Ising model on the hyperkagome lattice, with J₁, J₂, J₂′, J₂″ and h

The infinite hyperkagome lattice has sites (1,−1,−1), (2,0,−1), (−1,1,−1), (1,0,0), (0,1,0), (−1,2,0), (−1,−1,1), (0,0,1), (2,2,1), (0,−1,2), (2,1,2), (1,2,2), repeated with periods (4,0,0), (0,4,0) and (0,0,4), with metric R² = x² + y² + z². Each site has a spin σ = ±1, and H = Σ J σᵢσⱼ − Σ h σᵢ, counting each pair once, with couplings labelled by symmetry class.

class | R² | example | pairs per site
1 | 2 | (1,0,0) to (0,1,0) | 2
2 | 6 | (2,0,−1) to (0,1,0) | 2
2′ | 6 | (1,0,0) to (−1,−1,1) | 1
2″ | 6 | (0,1,0) to (2,2,1) | 1

Bound the ground-state energy per site, E₀, for (J₁, J₂, J₂′, J₂″, h) = (6, 1, 1, 1, 3), (8, 4, −5, −2, 37), (4, −1, −1, −1, 5), (3, 2, 3, −2, 18), (3, 1, 1, −2, 16) and (3, 2, 2, −3, 3).

With spatial averages M = ⟨σ⟩ and C = ⟨σᵢσⱼ⟩, the energy per site is E = 2J₁C₁ + 2J₂C₂ + J₂′C₂′ + J₂″C₂″ − hM. An inequality that holds in every state of a small cluster can be averaged over all the cluster's symmetry images. That makes it a linear constraint on these moments in any configuration, periodic or not. Below, a, b, c, … are the values on a cluster's sites, in order, and brackets give the classes of their pairs. Each step adds a constraint that the last optimum violates, and minimizes E again. The steps were picked from a wider search, with the final certificate known.

For (6, 1, 1, 1, 3), E = −3M + 12C₁ + 2C₂ + C₂′ + C₂″. Term by term, E ≥ −19 at the moments (M, C₁, C₂, C₂′, C₂″) = (1, −1, −1, −1, −1).
On the pair a (2,0,−1), b (0,1,0) [in class 2], L₁ = ⟨(1−a)(1−b)⟩ = 1 − 2M + C₂ ≥ 0. It was −2 at the last optimum; now linear programming gives E ≥ −16 at (0, −1, −1, −1, −1).
On the equilateral triangle a (1,0,0), b (0,1,0), c (0,0,1) [all pairs in class 1], ⟨(a+b+c)²⟩ = 3 + 6C₁ ≥ 1, as the sum is odd, so L₂ = 1 + 3C₁ ≥ 0. It was −2; now E ≥ −8 at (0, −1/3, −1, −1, −1).
On (1,0,0), (3,−1,1), (2,1,2) [all pairs in class 2″], (a+b+c)² ≥ 1 gives L₃ = 1 + 3C₂″ ≥ 0. It was −2; now E ≥ −22/3 at (0, −1/3, −1, −1, −1/3).
On (1,−1,−1), (1,0,0), (0,1,0) [ab, bc in class 1; ac in 2′], (a+b+c)² ≥ 1 gives L₄ = 1 + 2C₁ + C₂′ ≥ 0. It was −2/3; now E ≥ −20/3 at (0, −1/3, −1, −1/3, −1/3).
On (2,0,−1), (1,0,0), (0,1,0) [ab, bc in 1; ac in 2], (a+b+c)² ≥ 1 gives L₅ = 1 + 2C₁ + C₂ ≥ 0. It was −2/3; now E ≥ −19/3 at (1/3, −1/3, −1/3, −1/3, −1/3).
On the tetrahedron a (1,0,0), b (0,1,0), c (−1,−1,1), d (0,0,1) [ab, ad, bd, cd in 1; bc in 2; ac in 2′], ⟨(a+b+c+d−1)²⟩ = 5 − 8M + 8C₁ + 2C₂ + 2C₂′ ≥ 1, so L₆ = 2 − 4M + 4C₁ + C₂ + C₂′ ≥ 0. It was −4/3; now E ≥ −16/3 at (0, −1/3, −1/3, −1/3, −1/3).
The certificate is E + 16/3 = 2L₂ + (1/3)L₃ + (1/4)L₄ + (5/4)L₅ + (3/4)L₆, in which no term is negative. From above, a search of periodic cells suggests σ = −1 only where y ≡ 1 mod 2 (12-site cell). Per cell 16 of 24, 16 of 24, 8 of 12 and 8 of 12 pairs are antiparallel, which matches the optimum, so E₀ = −16/3.
Relative to the ordering energy (a uniformly random configuration’s energy minus this one’s), 16/3, the gap went 256%, 200%, 50%, 38%, 25%, 19%, 0, and dropping one constraint reopens it to 75% (L₂), 13% (L₃), 3.1% (L₄), 16% (L₅) or 19% (L₆). For general couplings the multipliers are (2J₁ − 4J₂ − 2J₂′)/3 on L₂, J₂″/3 on L₃, (4J₂′ − h)/4 on L₄, (8J₂ − h)/4 on L₅ and h/4 on L₆. Varying h alone, the proof holds for 0 ≤ h ≤ 4.

For (8, 4, −5, −2, 37), E = −37M + 16C₁ + 8C₂ − 5C₂′ − 2C₂″. With L₁ to L₆, E ≥ −36 at (1, 0, 1, 1, 1).
On (1,0,0), (0,1,0) [in class 1], L₇ = ⟨(1−a)(1−b)⟩ = 1 − 2M + C₁ ≥ 0. It was −1; now E ≥ −82/3 at (1/3, −1/3, −1/3, 1, 1).
On a (2,0,−1), b (3,1,−1), c (1,0,0), d (0,1,0), e (2,2,1), add these lines, whose means follow the arrows:
  −(a + b + c + d) → −4M
  ab + ac + cd → 3C₁
  ad + bc + be → 3C₂
  −de → −C₂″
Over 2⁵ states the least sum is −3, so L₈ = 3 − 4M + 3C₁ + 3C₂ − C₂″ ≥ 0. It was −4/3; now E ≥ −51/2 at (1/2, 0, 0, 1, 1).
The certificate is E + 51/2 = (31/8)L₁ + (95/8)L₇ + (11/8)L₈ + 5(1 − C₂′) + (5/8)(1 − C₂″). Take σ = −1 only at (0,1,0), (2,2,1), (1,3,3), with periods (4,0,0), (0,4,0), (0,0,4) (12-site cell). Per cell 12 of 24, 12 of 24, 0 of 12 and 0 of 12 pairs are antiparallel, which matches the optimum, so E₀ = −51/2.
Relative to the ordering energy, 51/2, the gap went 41%, 7.2%, 0, and dropping one constraint reopens it to 24% (L₁), 41% (L₇) or 7.2% (L₈). For general couplings the multipliers are (4J₂ + 3h − 12J₁)/8 on L₁, (4J₁ − 12J₂ + 3h)/8 on L₇, (4J₁ + 4J₂ − h)/8 on L₈, −J₂′ on (1 − C₂′) and (h − 4J₁ − 4J₂ − 8J₂″)/8 on (1 − C₂″). Varying h alone, the proof holds for 32 ≤ h ≤ 48. Above 48 the structure is beaten by σ = +1 everywhere, with moments (1, 1, 1, 1, 1).

For (4, −1, −1, −1, 5), E = −5M + 8C₁ − 2C₂ − C₂′ − C₂″. With L₁ to L₈, E ≥ −25/3 at (1/3, −1/3, 1, 1, 1).
On (1,0,0), (0,1,0), (−1,−1,1) [ab in 1; bc in 2; ac in 2′], (a+b−c)² ≥ 1 gives L₉ = 1 + C₁ − C₂ − C₂′ ≥ 0. It was −4/3; now E ≥ −7 at (1/3, −1/3, 1, −1/3, 1).
On the tetrahedron a (0,0,1), b (−1,−2,0), c (−2,0,−1), d (0,1,0) [da in 1; ab, cd in 2; bc in 2″], one of a = b, b = c, c = d, d ≠ a must fail. Their failure rates obey 2(1 − C₂)/2 + (1 − C₂″)/2 + (1 + C₁)/2 ≥ 1, or L₁₀ = 2 + C₁ − 2C₂ − C₂″ ≥ 0. It was −4/3; now E ≥ −19/3 at (1/3, −1/3, 1/3, 1/3, 1).
On a (0,−1,−2), b (−2,0,−1), c (−1,−2,0), d (1,0,0), e (0,1,0), f (0,0,1), add:
  a + b + c − 3(d + e + f) → −6M
  3(de + df + ef) → 9C₁
  −3(ad + be + cf) → −9C₂
  −2(ab + ac + bc) → −6C₂″
Over 2⁶ states the least sum is −12, so L₁₁ = 4 − 2M + 3C₁ − 3C₂ − 2C₂″ ≥ 0. It was −2/3; now E ≥ −55/9 at (1/3, −1/3, 1/9, 5/9, 1).
The certificate is E + 55/9 = (23/18)L₂ + (13/6)L₇ + L₉ + (1/3)L₁₁ + (1/3)(1 − C₂″). Take σ = −1 only at (0,1,−4), (2,2,−3), (0,3,−2), (2,0,−1), (3,2,0), (0,0,1), (1,2,2), (3,1,3), (1,0,4), (3,3,5), (2,1,6), (1,3,7), with periods (4,0,0), (0,4,0), (0,0,12) (36-site cell). Per cell 48 of 72, 32 of 72, 8 of 36 and 0 of 36 pairs are antiparallel, which matches the optimum, so E₀ = −55/9.
Relative to the ordering energy, 55/9, the gap went 36%, 15%, 3.6%, 0, and dropping one constraint reopens it to 2.0% (L₂), 15% (L₉) or 3.6% (L₁₁). Dropping just L₇ costs nothing. As M = 1/3 + (1/6)L₂ − (1/2)L₇, any configuration within ε of E₀ has 1/3 − (3/13)ε ≤ M ≤ 1/3 + (3/23)ε.

For (3, 2, 3, −2, 18), E = −18M + 6C₁ + 4C₂ + 3C₂′ − 2C₂″. With L₁ to L₁₁, E ≥ −41/3 at (2/3, 1/3, 1/3, −1, 1).
On (1,0,0), (−1,−1,1) [in class 2′], L₁₂ = ⟨(1−a)(1−b)⟩ = 1 − 2M + C₂′ ≥ 0. It was −4/3; now E ≥ −11 at (1/2, 0, 0, 0, 1).
On a (−2,0,−1), b (−1,1,−1), c (−1,−2,0), d (1,0,0), e (0,1,0), f (−1,−1,1), g (0,0,1), add:
  −a − 2c − 3(b + d + e + f + g) → −18M
  ab + be + cf + de + dg + eg + fg → 7C₁
  3cg + ae + bd + ef → 6C₂
  bg + df → 2C₂′
  −3ac → −3C₂″
  bf + cd − 2ag → 0, in a further class 3, with R² = 8
Over 2⁷ states the least sum is −10, so L₁₃ = 10 − 18M + 7C₁ + 6C₂ + 2C₂′ − 3C₂″ ≥ 0. It was −2; now E ≥ −29/3 at (2/3, 1/3, 1/3, 1/3, 1).
The certificate is E + 29/3 = (4/3)L₇ + (5/3)L₁₂ + (2/3)L₁₃. Take σ = −1 only at (0,3,−2), (2,0,−1), (−1,2,0), (0,5,0), (0,0,1), (2,6,1), (1,2,2), (1,−1,3), (−1,1,3), with periods (4,0,4), (0,4,4), (4,4,−4) (36-site cell). Per cell 36 of 72, 24 of 72, 18 of 36 and 0 of 36 pairs are antiparallel, and the moments are (1/2, 0, 1/3, 0, 1), so E₀ = −29/3.
Relative to the ordering energy, 29/3, the gap went 41%, 14%, 0, and dropping one constraint reopens it to 6.9% (L₇), 34% (L₁₂) or 14% (L₁₃). The simpler choice of σ = −1 only where x + y − z ≡ 3 mod 4 (12-site cell) has moments (1/2, 0, 0, 0, 0), so the certificate's nonzero term is L₁₃ = 1, and it lies (2/3)·1 = 2/3 above the lower bound.

For (3, 1, 1, −2, 16), E = −16M + 6C₁ + 2C₂ + C₂′ − 2C₂″. With L₁ to L₁₃, E ≥ −29/3 at (2/3, 1/3, 1/3, 1/3, 1).
On a (1,−1,−1), b (−2,0,−1), c (−1,1,−1), d (−1,−2,0), e (1,0,0), f (0,1,0), g (−1,−1,1), k (0,0,1), add:
  −b − 3d − 4(a + c + e + f + g + k) → −28M
  2dg + ae + bc + cf + ef + ek + fk + gk → 9C₁
  5dk + ak + bf + ce + fg → 9C₂
  af + ck + eg → 3C₂′
  −6bd → −6C₂″
  ad − bg → 0, in a further class 2‴, with R² = 6
  ac + ag + cg + de − 4bk → 0, in class 3
Over 2⁸ states the least sum is −17, so L₁₄ = 17 − 28M + 9C₁ + 9C₂ + 3C₂′ − 6C₂″ ≥ 0. It was −2/3; now E ≥ −67/7 at (5/7, 3/7, 3/7, 3/7, 1).
The certificate is E + 67/7 = (5/7)L₁ + (33/7)L₇ + (4/7)L₁₂ + (1/7)L₁₄ + (8/7)(1 − C₂″). Take σ = −1 only at (1,0,0), (−1,3,1), (2,1,2), with periods (4,4,0), (4,0,4), (0,4,4) (24-site cell). Per cell 12 of 48, 12 of 48, 6 of 24 and 0 of 24 pairs are antiparallel, and the moments are (3/4, 1/2, 1/2, 1/2, 1), so −67/7 ≤ E₀ ≤ −19/2. The gap, (1/7)·(1/2) = 1/14, comes from L₁₄ = 1/2. The search did not close it.
Relative to the ordering energy, 19/2, the gap went 1.8%, 0.75%, and dropping one constraint widens it to 4.1% (L₁), 16% (L₇), 8.8% (L₁₂) or 1.8% (L₁₄). The simpler choice of σ = +1 everywhere has moments (1, 1, 1, 1, 1), so the certificate's nonzero term is L₁₄ = 4, and it lies (1/7)·4 = 4/7 above the lower bound.

For (3, 2, 2, −3, 3), E = −3M + 6C₁ + 4C₂ + 2C₂′ − 3C₂″. With L₁ to L₁₄, E ≥ −33/4 at (−1/4, 0, −1, −1, 1).
On the sites of L₉, (a+b+c)² ≥ 1 gives L₁₅ = 1 + C₁ + C₂ + C₂′ ≥ 0. It was −1; now E ≥ −7 at (0, −1/3, −1/3, −1/3, 1).
On the sites of L₁₄, add:
  2dg + ae + bc + cf + ef + ek + fk + gk → 9C₁
  5dk + ak + bf + ce + fg → 9C₂
  af + ck + eg → 3C₂′
  −7bd → −7C₂″
  ad − bg → 0, in class 2‴
  ac + ag + cg + de − 4bk → 0, in class 3
Over 2⁸ states the least sum is −10, so L₁₆ = 10 + 9C₁ + 9C₂ + 3C₂′ − 7C₂″ ≥ 0. It was −4; now E ≥ −96/17 at (3/17, −3/17, 1/17, −11/17, 1).
On a (−2,1,−2), b (1,−1,−1), c (−2,0,−1), d (−1,1,−1), e (−1,−2,0), f (−3,0,0), g (1,0,0), k (0,1,0), l (−1,2,0), m (−1,−1,1), o (0,0,1), p (−2,2,1), r (0,−1,2), add:
  −(a + b + g + l + p + r) − 2(c + d + k + m + o) → −16M
  3(dk + ko) + 2(bg + cd + cf + dl + em + gk + go + kl + lp + mo) + ac + ad + mr + or → 30C₁
  5(df + eo) + 2(bo + ck + dp + km) + dg + lo → 20C₂
  2(bk + do + kp) + af + cl + er + gm → 10C₂′
  −6(ce + fm) → −12C₂″
  be + fp − 2cm → 0, in class 2‴
  bd + bm + cp + eg + fl + op − 3(co + dm) → 0, in class 3
Over 2¹³ states the least sum is −24, so L₁₇ = 12 − 8M + 15C₁ + 10C₂ + 5C₂′ − 6C₂″ ≥ 0. It was −12/17; now E ≥ −97/18 at (1/18, −1/3, 1/9, −1/3, 1).
The certificate is E + 97/18 = (1/72)L₂ + (1/24)L₄ + (1/36)L₁₆ + (3/8)L₁₇ + (5/9)(1 − C₂″). Take σ = −1 only at (1,0,−4), (1,−2,−2), (2,1,−2), (0,3,−2), (2,0,−1), (6,0,−1), (1,3,−1), (5,3,−1), (1,−4,0), (3,−2,0), (0,1,0), (4,1,0), (−1,2,0), (7,2,0), (3,6,0), (3,−5,1), (−2,−2,1), (−4,0,1), (0,0,1), (2,2,1), (6,2,1), (0,4,1), (4,4,1), (3,7,1), (2,−3,2), (0,−1,2), (4,−1,2), (−3,2,2), (1,2,2), (4,3,2), (1,6,2), (−2,0,3), (2,0,3), (−5,1,3), (−1,1,3), (7,1,3), (2,4,3), (3,5,3), (1,7,3), (1,0,4), (3,2,4), (0,5,4), (0,0,5), (−1,3,5), (2,1,6), (1,2,6), (0,3,6), (−1,1,7), with periods (8,−4,0), (4,0,8), (0,8,−4) (108-site cell). Per cell 144 of 216, 98 of 216, 60 of 108 and 0 of 108 pairs are antiparallel, and the moments are (1/9, −1/3, 5/54, −1/9, 1), so −97/18 ≤ E₀ ≤ −140/27. The gap, (1/24)·(2/9) + (1/36)·(1/2) + (3/8)·(13/27) = 11/54, comes from L₄ = 2/9, L₁₆ = 1/2 and L₁₇ = 13/27. The search did not close it.
Relative to the ordering energy, 140/27, the gap went 59%, 35%, 8.9%, 3.9%, and dropping one constraint widens it to 4.1% (L₂), 4.5% (L₄), 6.1% (L₁₆) or 8.9% (L₁₇). The simpler choice of σ = −1 only at (2,1,−2), (0,3,−2), (1,−1,−1), (2,4,−1), (3,5,−1), (0,−3,0), (1,0,0), (5,0,0), (4,1,0), (−1,2,0), (3,2,0), (0,5,0), (2,−2,1), (3,−1,1), (0,0,1), (6,2,1), (−1,3,1), (2,6,1), (2,1,2), (1,2,2), (0,7,2), (1,−1,3), (−1,1,3), (2,4,3), (1,7,3), (0,0,5), (1,2,6), with periods (4,0,4), (−4,4,4), (4,8,0) (60-site cell) has moments (1/10, −1/3, 1/15, −1/15, 1), so the certificate's nonzero terms are L₄ = 4/15, L₁₆ = 2/5 and L₁₇ = 8/15, and it lies (1/24)·(4/15) + (1/36)·(2/5) + (3/8)·(8/15) = 2/9 above the lower bound.

The searches whose results were kept took 3 s.